7 repelling beads joined by 10 springs

Classical beads a to g move in a plane. Each of the springs ab, af, ag, bc, be, cd, cf, de, ef, fg has the energy r²/2, and each of the 21 pairs of beads adds −ln r, r being their distance. Springs can cross. Enclose the lowest energy E₀.

Bounds are rounded outwards (lower ones down, upper ones up), the best c down, and energies in other dimensions up. Unless stated otherwise, gaps come from the printed bounds.

For any w > 0, −ln r ≥ m(w) − wr²/2 with m = (1 + ln w)/2, and equality at w = 1/r². Giving each pair a weight w leaves Σ m(w) plus a quadratic form in the positions, with the matrix Ω = L − L(w), where L is the springs' graph Laplacian and L(w) that of the weights. So Ω ⪰ 0 proves E₀ ≥ Σ m(w).

Equal weights. The degrees are 3, 3, 3, 2, 3, 4, 2, and det(λ − L) = λ(λ − 3)(λ − 4)(λ⁴ − 13λ³ + 57λ² − 99λ + 56). Its lowest nonzero root, 1.1153, must cover the eigenvalue 7w of L(w), so w = 0.1593 (rounded down) and E₀ ≥ −8.79.

Paths. There are 10, 9, 2 pairs at graph distances D = 1, 2, 3. Try w = c/D². By Cauchy–Schwarz a pair's r² is at most D times the sum of r² along a shortest path, so it loads each spring there by c/D, shared equally among such paths. The loads, divided by c, are
cf ef: 1 + (8/3)/2 + (3/4)/3 = 2.5833
ab: 1 + (7/3)/2 + (1/2)/3 = 2.3333
fg: 1 + 2/2 + 1/3 = 2.3333
cd de: 1 + (4/3)/2 + 1/3 = 2
bc be: 1 + (5/3)/2 + (1/4)/3 = 1.9167
af: 1 + (4/3)/2 + (1/2)/3 = 1.8333
ag: 1 + 1/2 = 1.5
Loads up to 1 keep Ω ⪰ 0, so c ≈ 0.3871. The unrounded c gives m ≈ 0.0255, −0.6677, −1.0732 and E₀ ≥ −7.91. Testing Ω directly allows c = 0.489, for −5.45.

Free weights. E is convex in the Gram matrix of the beads, so its minimum in 6 dimensions is easy to find, and its unrounded distances give the best w, here rounded down.
pairs | D | r | w | m | r in 2D
ab | 1 | 1.630 | 0.376 | 0.0109 | 1.59
af | 1 | 1.177 | 0.721 | 0.3364 | 1.17
ag | 1 | 1.160 | 0.743 | 0.3515 | 1.14
bc be | 1 | 1.323 | 0.57 | 0.2189 | 1.08–1.54
cd de | 1 | 1.410 | 0.502 | 0.1554 | 1.36–1.43
cf ef | 1 | 1.669 | 0.359 | −0.0122 | 1.44–1.92
fg | 1 | 1.601 | 0.39 | 0.0292 | 1.62
ac ae | 2 | 2.488 | 0.161 | −0.4132 | 2.51–2.60
bd | 2 | 2.311 | 0.187 | −0.3383 | 2.39
bf | 2 | 1.414 | 0.499 | 0.1524 | 1.31
bg | 2 | 2.659 | 0.141 | −0.4795 | 2.59
ce | 2 | 1.237 | 0.653 | 0.2869 | 1.12
cg eg | 2 | 3.199 | 0.0977 | −0.6629 | 3.04–3.47
df | 2 | 2.759 | 0.131 | −0.5163 | 2.82
ad | 3 | 3.677 | 0.0739 | −0.8025 | 3.77
dg | 3 | 4.359 | 0.0526 | −0.9725 | 4.44
Ω has the diagonal 0.764, 0.657, 0.657, 0.552, 0.657, 1.541, 0.478, and exact elimination finds only the positive pivots 0.764, 0.147, 0.02, 0.121, 0.008, 0.008. So E₀ ≥ −3.37. Weights of 14 digits (<0.01 s) give −3.36, and with the best of 150 descents in 2D,
−3.36 ≤ E₀ ≤ −3.21.

Relative to the spring energy, which the virial theorem fixes at 10.5, the gap is 53% with equal weights, 45% with paths, 21% with the best c and 1.4% with free weights. The relaxed optimum spans 3 dimensions (numerically), with Σx² = 13.6, 1.31, 0.765 along its principal axes. The trial has Σx² = 14.3, 1.76. Of the gap, from unrounded values, 3.1% is the quadratic form Ω, and the tangents lose 96.9%, led by the rows of bc (43.7%), cf (29.8%) and cg (6.7%). The best energies found in 1D (−2.06) and in 3D (−3.35) obey the same bound.